Certified correlations of the spin-½ XXZ trimerized chain

Each cell n ∈ ℤ has spins aₙ, bₙ and cₙ of length ½ (ħ = 1), and

H = Σₙ [aˣₙbˣₙ + aʸₙbʸₙ + bˣₙcˣₙ + bʸₙcʸₙ − 0.5 (aᶻₙbᶻₙ + bᶻₙcᶻₙ) − 0.25 (cˣₙaˣₙ₊₁ + cʸₙaʸₙ₊₁) + 0.125 cᶻₙaᶻₙ₊₁].

Bound the mean of O = aˣₙbˣₙ + aʸₙbʸₙ, averaged over n, in every ground state, and then other correlations.

Bounds are rounded outwards (lower ones down, upper ones up). Widths come from the printed bounds.

The spectrum of O runs from −0.5 to 0.5. A matrix-product state of bond dimension χ = 48 has energy at most U = −0.648 per cell. A ground state of H is a trial state for H + tΣₙO, so if that operator's energy is at least L(t), then t⟨O⟩ ≥ L(t) − U.

For t = 0.5, that operator is the sum of the translates of

K = 0.75 (aˣ₁bˣ₁ + aʸ₁bʸ₁) + 0.75 (aˣ₂bˣ₂ + aʸ₂bʸ₂) + bˣ₁cˣ₁ + bʸ₁cʸ₁ − 0.5 aᶻ₂bᶻ₂ − 0.5 bᶻ₁cᶻ₁ − 0.25 (cˣ₁aˣ₂ + cʸ₁aʸ₂) + 0.125 cᶻ₁aᶻ₂.

The sectors of K begin at −0.853 for total Sᶻ = ±½, −0.680 for ±3/2 and −0.21875 for ±5/2. So ⟨O⟩ ≥ (−0.853 + 0.648)/0.5 ≥ −0.410.

For t = −0.5, take

K = 0.5 (aˣ₁bˣ₁ + aʸ₁bʸ₁) + bˣ₁cˣ₁ + bʸ₁cʸ₁ − 0.5 aᶻ₁bᶻ₁ − 0.5 bᶻ₁cᶻ₁ − 0.25 (cˣ₁aˣ₂ + cʸ₁aʸ₂) + 0.125 cᶻ₁aᶻ₂.

The sectors of K begin at −0.52103 for total Sᶻ = 0, −0.490 for ±1 and −0.21875 for ±2. So ⟨O⟩ ≤ (−0.522 + 0.648)/(−0.5) ≤ −0.252.

Averaged over translations, any state's density matrix on the consecutive sites a₁, b₁, c₁, a₂, b₂, c₂, a₃, b₃, c₃ (written a₁…c₃) has equal marginals on its first and last six spins. Minimizing the energy over all such matrices, at round values of t picked with hindsight from the optimization below, gives:

t | L(t) | ⟨O⟩
−0.5 | −0.506 | ≤ −0.284
−0.2 | −0.5886 | ≤ −0.297
−0.1 | −0.6201 | ≤ −0.279
0.1 | −0.6879 | ≥ −0.399
0.2 | −0.7238 | ≥ −0.379
0.5 | −0.839 | ≥ −0.382

With t optimized for each side, and shown rounded, the interval closes as follows. Each row rests on separate certificates, which are not printed. Widths are fractions of the operator's spectral range.

best cluster tried of each length, by L(0) | L(0) | best t (lower, upper) | ⟨O⟩ | width | time
a₁…a₂ | −0.704 | 2.2, −0.666 | −0.481 to −0.264 | 22% | 0.08 s
a₁…b₂ | −0.668 | 0.67, −0.486 | −0.407 to −0.269 | 14% | 0.09 s
a₁…c₂ | −0.668 | 0.671, −0.48 | −0.407 to −0.270 | 14% | 0.1 s
a₁…a₃ | −0.6578 | 0.44, −0.328 | −0.395 to −0.289 | 11% | 0.2 s
a₁…b₃ | −0.6571 | 0.42, −0.315 | −0.393 to −0.291 | 10% | 0.7 s
a₁…c₃ | −0.6533 | 0.297, −0.248 | −0.376 to −0.298 | 7.8% | 2 s

Without any U, a₁…c₃ allows −0.5 to 0.5; with U = −0.562 (χ = 1), −0.466 to −0.144; with U = −0.641 (χ = 2), −0.395 to −0.275; with U = −0.6469 (χ = 4), −0.380 to −0.294.

The same method bounds other means. The last two columns, from the density matrix that gives L(0) and from the trial state, are uncertified.

operator | spectral range | proved on a₁…c₃ | width | at L(0) | trial state
aˣₙbˣₙ + aʸₙbʸₙ | 1 | −0.376 to −0.298 | 7.8% | −0.339 | −0.339
aᶻₙbᶻₙ | 0.5 | −0.132 to −0.062 | 14% | −0.098 | −0.098
cˣₙaˣₙ₊₁ + cʸₙaʸₙ₊₁ | 1 | 0.208 to 0.314 | 11% | 0.265 | 0.246
cᶻₙaᶻₙ₊₁ | 0.5 | −0.092 to −0.026 | 13% | −0.061 | −0.054
aᶻₙcᶻₙ | 0.5 | −0.062 to −0.004 | 12% | −0.033 | −0.034
aˣₙcˣₙ + aʸₙcʸₙ | 1 | 0.238 to 0.305 | 6.7% | 0.273 | 0.274
bᶻₙaᶻₙ₊₁ | 0.5 | −0.035 to 0.016 | 10% | −0.009 | −0.007
bˣₙaˣₙ₊₁ + bʸₙaʸₙ₊₁ | 1 | −0.254 to −0.150 | 10% | −0.206 | −0.191
aᶻₙaᶻₙ₊₁ | 0.5 | −0.047 to 0.016 | 13% | −0.015 | −0.011

These averages over n have consequences. The spins aₙ and bₙ are entangled for at least some n, as −0.298 < −0.25, the limit for separable states. The term −0.5 aᶻₙbᶻₙ has a positive mean energy, at least 0.031. The signs of ⟨bᶻₙaᶻₙ₊₁⟩ and ⟨aᶻₙaᶻₙ₊₁⟩ stay open.